Delsarte–Yudin and Cohn–Woo three-point bounds for 10 axes on ℝP² with the frame potential (1 − r²)⁶

N = 10 undirected axes in ℝ³ act as classical particles. Two at an angle θ have the distance r = sin θ. The energy E sums (1 − r²)⁶ over all 45 pairs, and E₀ is its minimum.

Bounds are rounded outwards (lower ones down, upper ones up). The percentages that pairs and triples leave or close come from the printed bounds.

With t = cos²θ, a pair has f(t) = t⁶. The zonal polynomials of ℝP² are P₁ = (3t − 1)/2, P₂ = (35t² − 30t + 3)/8, P₃ = (231t³ − 315t² + 105t − 5)/16, P₄ = (6435t⁴ − 12012t³ + 6930t² − 1260t + 35)/128, … By the addition theorem, each structure factor S_k = 1 + (1/5) Σ_pairs P_k(t) is a sum of squares. For h = Σ c_k P_k,
E = 50 c₀ − 5 h(1) + Σ_pairs (f − h) + 5 Σ_(k≥1) c_k S_k,
so E₀ ≥ 50 c₀ − 5 h(1) if h ≤ f and c₁, c₂, … ≥ 0.

Where should h touch f? The uniform moments are ⟨t^j⟩ = 1/3, 1/5, 1/7, … If S₁ to S_m vanished, a particle's 9 partners would have Σ t^j = 10⟨t^j⟩ − 1 = 7/3, 1, 3/7, … up to j = m. Rule m, the Gauss or Radau quadrature for these sums, puts w partners at each root t of a polynomial. As f's derivatives are nonnegative, its Hermite interpolant there is an h ≤ f. Each has c_k ≥ 0, and proves E₀ ≥ 5 Σ w f. The last column is the rule's own 1 + Σ w P_(m+1)(t), which no real configuration can make negative. All entries are calculated from the unrounded t and w.
m | polynomial | t (w) | f(t) | lower bound | S_(m+1)
1 | 27t − 7 | 7/27 (9) | 0.0003037 | 0.013 | −1.7
2 | t(7t − 3) | 0 (3.56), 3/7 (5.44) | 0, 0.006196 | 0.1686 | 0
The rule for m = 3 is the same. Rule 2 has S₄ = 3.6, S₅ = −0.40, S₆ = 0.56, S₇ = 1.0, S₈ = 2.6. Imposing S_k ≥ 0 up to k = 14 gives 0.1766.

For an explicit h of degree 2, round the nodes to 0, 0.45, 0.45 (doubled where h is tangent). Calculated unrounded and shown to 5 decimals, f's divided differences are
order 0: 0, 0.0083, 0.0083
order 1: 0.01845, 0.11072
order 2: 0.20503
h = 0.01845t + 0.20503t(t − 0.45)
= −0.07381t + 0.20503t²
= 0.0164 + 0.06795 P₁ + 0.04686 P₂.
Here f − h = t(t − 0.45)² f⁽³⁾(ξ)/6 ≥ 0, h(1) = 0.1312 and E₀ ≥ 0.164.

Could real particles follow rule 2? Call its shells A, B. The polynomials ℓ_a = Σ ℓ_ak P_k that are 1 on shell a and 0 on the others are 0.2222 − 1.5556 P₁, 0.7778 + 1.5556 P₁. Sums of their products would be uniform averages, so a pair in shell c, at t, would carry 10 Σ ℓ_ak ℓ_bk P_k(t)/n_k − ℓ_a(1)δ_bc − ℓ_b(1)δ_ac triangles with the other sides a and b, where n_k = 1, 5 counts harmonics. The table uses the unrounded t and ℓ.
ab on c | Gram determinant (best signs) | count
AA on A | 1 | 0.741
AB on A | 0.571 | 1.815
BB on A | 0.143 | 3.63
AA on B | 0.571 | 1.185
AB on B | 0.143 | 2.37
BB on B | 0.275 | 2.074
The counts aren't all integers.

For three distinct particles x, y, z let u = x·y, v = x·z, p = y·z − uv and q = (1 − u²)(1 − v²). The zonal polynomials of the azimuths about x become Q₀ = 1, Q₁ = p, Q₂ = 2p² − q, Q₃ = 4p³ − 3pq, Q₄ = 8p⁴ − 8p²q + q², Q₅ = 16p⁵ − 20p³q + 5pq², … Averaged over triples, for i, j of the parity of k, M_k[i, j] = 8⟨u^i v^j Q_k⟩ + ⟨u^(i+j) (1 − u²)^k⟩ is positive semidefinite, by the same addition theorem, and the Gram determinant requires q ≥ p². A semidefinite program adds this up to total degree D, and interval arithmetic verifies its bound.
D | moments | nearest shells t (w) with w > 0.06, uncertified | lower bound | seconds
8 | 14 | 0.01 (3.7), 0.43 (5.3) | no gain | 0.2
12 | 33 | 0.01 (3.5), 0.07 (0.2), 0.43 (5.3) | 0.1779 | 0.2
16 | 63 | 0.01 (3.7), 0.26 (0.4), 0.44 (4.9) | 0.1972 | 0.6
20 | 107 | 0.01 (3.2), 0.08 (0.7), 0.37 (1.4), 0.46 (3.8) | 0.20348 | 2.4
24 | 168 | 0.01 (3.3), 0.13 (0.6), 0.44 (5.1) | 0.20387 | 27
At D = 16, 20 and 24 the partners aren't all resolved into sharp shells. Each t is a group's mean, and the rms spread about the means is 0.02, 0.02 and 0.03.

The best of 1000 numerical descents has, numerically, the point group D6h, 3 kinds of site (6 + 3 + 1) and the Delaunay coordinations 5 (×6), 6 (×4). Its pairs lie at t = 0 (×9), 0.009 (×6), 0.044 (×3), 1/4 (×3), 0.395 (×6), 0.453 (×12), 0.487 (×6), where f = 0, <10⁻¹², 7×10⁻⁹, 0.0002441, 0.003824, 0.008689, 0.01331 (at the unrounded t). Its verified energy gives 0.20387 ≤ E₀ ≤ 0.20782. Pairs alone leave 15% of the upper bound. Triples close 0% of that at D = 8, 4.2% at D = 12, 66.0% at D = 16, 86.1% at D = 20 and 87.3% at D = 24, leaving 1.9%. About 20% of that remainder is lost in verifying the solver's answer.

At D = 16 the gain over pairs (uncertified) falls to 60% without M₁, 53% without M₂, 76% without M₃, 45% without M₄ and 53% without M₅. It stays above 95% without any one of q ≥ p² and M₀. These tests don't cover the other constraints. At D = 24, no pair's slack can exceed the gap, so interval bounds on it show that a ground state has every r ≥ 0.45.